Lehmann's bounds on four ¹A′ levels of Li₂He⁶⁺ (isosceles triangle with apex angle 120°, R = 1 bohr)

Two electrons move in the continuum around fixed nuclei: Li(1) and He are each a distance R from Li(2), at an angle of 120°, where R = 1. In atomic units Ĥ = h₁ + h₂ + 1/r₁₂, with h = −∇²/2 − 3/r_Li(1) − 3/r_Li(2) − 2/r_He. Energies omit the nuclear repulsion, 6/1 + 9/1 + 6/1.732 ≈ 18.464. The point group is Cs, with Li(1) at (0.78, 0, 0), Li(2) at (−0.18, −0.28, 0) and He at (−0.90, 0.42, 0). In the sector ¹A′ (totally symmetric), the levels are E₀ ≤ E₁ ≤ …, with each multiplet counted once. Enclose the lowest few together.

Energy bounds are rounded outwards (lower ones and ρ down, upper ones up), and certified gaps are rounded up. Heights above E₀ and their percentages come from the printed bounds.

The states of h below −2.72 are counted by the eigenvalues above 1 of its Birman–Schwinger kernel. Expanding that in 1518 Sturmians, with a bound on the rest, shows that eigenvalue number 13 is at most 0.969, so there are only 12: 9×a′ + 3×a″. Gaussian orbitals |i⟩ approximate those, and 2×a″ + 5×a′ more allow for correlation. Bounds on their residuals prove h ≥ Σ eᵢ|i⟩⟨i| − 2.72(1 − P), where P projects on all 19. These are the main ones used below, with their radius about the centre of charge, their mean inverse distance from each kind of centre (which shows where they sit) and their e:

orbital | √⟨r²⟩ | ⟨1/r_Li(1)⟩ | ⟨1/r_Li(2)⟩ | ⟨1/r_He⟩ | e
1a′ | 0.658 | 1.58 | 2.53 | 0.93 | −9.885
2a′ | 0.890 | 2.51 | 1.58 | 0.87 | −7.928
3a′ | 1.09 | 0.76 | 1.34 | 2.00 | −6.019
4a′ | 1.3 | 0.95 | 1.04 | 0.92 | −4.549
5a′ | 1.5 | 0.90 | 0.83 | 0.68 | −3.811

Without repulsion a configuration has its bare energy, the sum of its e. A state with an electron outside P is only known to lie above −9.885 − 2.72 = −12.605, a ceiling on every bound from these orbitals. Bazley's projection restores part of the repulsion: by Cauchy–Schwarz, 1/r₁₂ is at least the operator that is (Q r₁₂ Q)⁻¹ on a set Q of configurations and 0 elsewhere, so that replacement lowers every level.

Alone in Q, a configuration is lifted by 1/⟨r₁₂⟩, which is less than its true ⟨1/r₁₂⟩, while the others stay at their bare energies. The lowest few are:

sector | configuration | bare | ⟨r₁₂⟩ | bare + 1/⟨r₁₂⟩ | ⟨1/r₁₂⟩
¹A′ | (1a′)² | −9.885 − 9.885 = −19.770 | 0.8140 | −18.54 | 1.65
¹A′ | 1a′ 2a′ | −9.885 − 7.928 = −17.813 | 0.7722 | −16.52 | 1.78
¹A′ | 1a′ 3a′ | −9.885 − 6.019 = −15.904 | 1.169 | −15.05 | 1.19
¹A′ | (2a′)² | −7.928 − 7.928 = −15.856 | 1.000 | −14.86 | 1.50
¹A′ | 1a′ 4a′ | −9.885 − 4.549 = −14.434 | 1.252 | −13.64 | 1.07
¹A′ | 2a′ 3a′ | −7.928 − 6.019 = −13.947 | 1.372 | −13.22 | 1.00
¹A′ | 1a′ 5a′ | −9.885 − 3.811 = −13.696 | 1.536 | −13.04 | 0.833

That projection supplies a ρ ≤ Eₙ. Take the lowest n Ritz functions ψ of K correlated Gaussians, with upper bounds λ and residuals r = (Ĥ − λ)ψ. If their matrix of (Ĥ − x)(Ĥ − ρ) has k negative eigenvalues, then at least k levels lie between x and ρ, so Eₙ₋ₖ > x. That is Lehmann's bound. Even with half its kinetic energy, h is certified to stay above −15. So with T the electrons' kinetic energy and any s > 0, Ĥ + c ≥ (T + s)/2 for c = 30 + s/2. Dividing the product by Ĥ + c gives a weighted bound, in which (ρ + c)μ takes the place of ‖r‖² when x is near λ, for a certified μ ≥ 2⟨r|(T + s)⁻¹|r⟩. For comparison, "one by one" estimates the gap from applying that to single functions from the top down, each taking as its ρ the better of the result for the level above and Bazley's bound on it.

¹A′ has 14·15/2 (a′⊗a′) + 5·6/2 (a″⊗a″) = 120 configurations. With Q made from the lowest orbitals:

orbitals | size of Q | E₀ ≥ | E₁ ≥ | E₂ ≥ | E₃ ≥ | E₄ ≥
1 | 1 | −18.542 | −17.813 | −15.904 | −15.856 | −14.434
2 | 3 | −18.489 | −16.487 | −15.904 | −14.746 | −14.434
3 | 6 | −18.459 | −16.475 | −14.992 | −14.697 | −14.434
4 | 7 | −18.454 | −16.475 | −14.992 | −14.696 | −14.434
6 | 16 | −18.430 | −16.457 | −14.984 | −14.668 | −13.598
9 | 31 | −18.422 | −16.419 | −14.977 | −14.644 | −13.589
12 | 51 | −18.417 | −16.416 | −14.948 | −14.640 | −13.582
15 | 76 | −18.383 | −16.388 | −14.936 | −14.599 | −13.508
19 | 120 | −18.348 | −16.314 | −14.898 | −14.545 | −13.498

Take n = 4, ρ = −13.498, s = 5 and c = 32.5. In brackets is each Ritz value's gap to its weighted lower bound, with both rounded outwards:

K | λ₀ | λ₁ | λ₂ | λ₃ | seconds
8 | −17.831 (12.243) | −15.748 (9.243) | −14.110 (5.913) | −13.680 (5.655) | 0.3
16 | −18.154 (2.325) | −16.038 (3.579) | −14.550 (4.327) | −14.218 (3.352) | 0.7
32 | −18.223 (0.272) | −16.135 (0.640) | −14.735 (1.936) | −14.344 (1.923) | 1.6
64 | −18.246 (0.063) | −16.167 (0.153) | −14.781 (0.452) | −14.390 (0.551) | 4.0
128 | −18.251 (0.012) | −16.175 (0.026) | −14.794 (0.086) | −14.401 (0.099) | 13
256 | −18.2528 (0.0018) | −16.1769 (0.0038) | −14.796 (0.013) | −14.403 (0.015) | 51

At K = 256, the certified gaps compare with the estimates from the matrix's diagonal alone:

level | ‖r‖²/(ρ − λ) | unweighted gap | μ(ρ + c)/(ρ − λ) | weighted gap | one by one
E₀ | 2.58/4.7548 ≈ 0.54 | 0.60 | 0.000410·19.002/4.7548 ≈ 0.0016 | 0.0018 | 0.0032
E₁ | 2.74/2.6789 ≈ 1.0 | 1.6 | 0.000529·19.002/2.6789 ≈ 0.0038 | 0.0038 | 0.0070
E₂ | 2.51/1.298 ≈ 1.9 | 2.4 | 0.000845·19.002/1.298 ≈ 0.012 | 0.013 | 0.040
E₃ | 3.03/0.905 ≈ 3.3 | 2.4 | 0.000689·19.002/0.905 ≈ 0.014 | 0.015 | 0.014

level | leading configurations (uncertified) | best enclosure | height above E₀
E₀ | (1a′)² 96% | [−18.2546, −18.2528] | —
E₁ | 1a′ 2a′ 94% | [−16.1807, −16.1769] | [2.0721, 2.0777] (±0.13%)
E₂ | 1a′ 3a′ 86%, (2a′)² 7% | [−14.809, −14.796] | [3.4438, 3.4586] (±0.21%)
E₃ | (2a′)² 85%, 1a′ 3a′ 7% | [−14.418, −14.403] | [3.8348, 3.8516] (±0.22%)